The magnetization curve of the spin-3/2 XXZ chain

Each site n ∈ ℤ has a spin Sₙ of length 3/2 (ħ = 1), and

H = H₀ − h Sᶻ_total, with H₀ = Σₙ [SˣₙSˣₙ₊₁ + SʸₙSʸₙ₊₁ + 2 SᶻₙSᶻₙ₊₁].

Bound M, the ground state's Sᶻ per site, for h ≥ 0.

Bounds on energies, M and h are rounded outwards (lower ones down, upper ones up). Widths come from the printed bounds.

Let e(h) be the ground-state energy per site. At h = 4.5, the translates of

K = 0.25 (Sˣ₁Sˣ₂ + Sʸ₁Sʸ₂) + 0.5 (Sˣ₂Sˣ₃ + Sʸ₂Sʸ₃) + 0.25 (Sˣ₃Sˣ₄ + Sʸ₃Sʸ₄) + 0.75 Sᶻ₁Sᶻ₂ + 0.5 Sᶻ₂Sᶻ₃ + 0.75 Sᶻ₃Sᶻ₄ − 0.75 Sᶻ₁ − 1.5 Sᶻ₂ − 1.5 Sᶻ₃ − 0.75 Sᶻ₄

add up to H. The lowest sectors of K begin at −4.8592 for total Sᶻ = 0 (44 states), −4.826 for 1 (40), −4.772 for 2 (31) and −4.688 for 3 (20). So e(4.5) ≥ −4.860.

Below, L ≤ e comes in the same way from clusters of up to six spins, with optimized weights. These are separate certificates, which are not printed, and L(4.5) = −4.772 improves on the bound from K. A matrix-product state with ⟨H₀⟩ ≤ ε and magnetization m (both rounded safely) gives e ≤ U = ε − hm, rounded up. Reversing all spins shows that M ≥ 0 for h > 0. A ground state at h is a trial state at h′, so (h′ − h)M ≤ U(h) − L(h′), and the best h′ on each side gives the last column. A cluster certificate proves M = 1.5 for h > 9.001.

h | ε | m | U | L | proved M
0 | −4.73427 | 0 | −4.73427 | −4.73519 | within ±0.0029
0.75 | −4.7342 | 0 | −4.7342 | −4.7364 | 0 to 0.0075
1.5 | −4.7342 | 0 | −4.7342 | −4.7398 | 0 to 0.012
2.25 | −4.7342 | 0 | −4.7342 | −4.746 | 0 to 0.017
3 | −4.7342 | 0 | −4.7342 | −4.753 | 0 to 0.026
3.75 | −4.7342 | 0 | −4.7342 | −4.761 | 0 to 0.051
4.5 | −4.7342 | 0 | −4.7342 | −4.772 | 0 to 0.49
5.25 | −1.488 | 0.6787 | −5.0511 | −5.1 | 0.37 to 0.83
6 | −0.5986 | 0.8371 | −5.6212 | −5.669 | 0.69 to 0.97
6.75 | 0.3294 | 0.9827 | −6.3038 | −6.347 | 0.84 to 1.11
7.5 | 1.3488 | 1.1258 | −7.0947 | −7.129 | 0.99 to 1.23
8.25 | 2.4219 | 1.2621 | −7.9904 | −8.011 | 1.14 to 1.35
9 | 4.50001 | 1.5 | −8.99999 | −9.00001 | 1.31 to 1.5
9.75 | 4.5 | 1.5 | −10.125 | −10.125 | 1.5

The trial energy −4.73427 exceeds L(4.5) by at most 0.0378, so M ≤ 0.0378/(4.5 − h) below 4.5. For 0 < h ≤ 3.375, this keeps M within 0 to 0.034. The trial state at h = 0 has, averaged over n, ⟨SˣₙSˣₙ₊₁ + SʸₙSʸₙ₊₁⟩ = −0.489 and ⟨SᶻₙSᶻₙ₊₁⟩ = −2.123.

At h = 2.25, the rows 0 and 4.5 give (−4.73519 + 4.7342)/2.25 ≤ M ≤ (−4.7342 + 4.772)/2.25. That interval depends on the cluster as follows. The row S₁…S₄ beats the −4.860 of K on the same cluster, because K has simple weights in place of the optimal ones.

cluster | L(0) | L(4.5) | M(2.25) | width, as a part of saturation | time
S₁S₂ | −5.303 | −5.396 | 0 to 0.30 | 20% | 0.04 s
S₁S₂S₃ | −4.839 | −4.987 | 0 to 0.12 | 8.0% | 0.09 s
S₁…S₄ | −4.749 | −4.822 | 0 to 0.040 | 2.7% | 0.6 s
S₁…S₅ | −4.736 | −4.792 | 0 to 0.026 | 1.7% | 0.9 s
up to 6 spins | −4.73519 | −4.772 | 0 to 0.017 | 1.1% | 5 s

The rounded table can't prove an exactly flat plateau, but it limits how wide one can be. A state of magnetization M has ⟨H₀⟩ ≥ L + hM for every row of the first table. To be a ground state it must lie at or below every trial energy, which is possible only between the fields listed here for chosen values of M.

M | ⟨H₀⟩ ≥ | lowest h | highest h
0 | −4.73519 | 0 | (−1.488 + 4.73519)/0.6787 ≤ 4.79
1/2 | −2.475 | (−2.475 + 4.73427)/0.5 ≥ 4.51 | (−1.488 + 2.475)/(0.6787 − 0.5) ≤ 5.53
1 | 0.403 | (0.403 + 0.5986)/(1 − 0.8371) ≥ 6.14 | (1.3488 − 0.403)/(1.1258 − 1) ≤ 7.52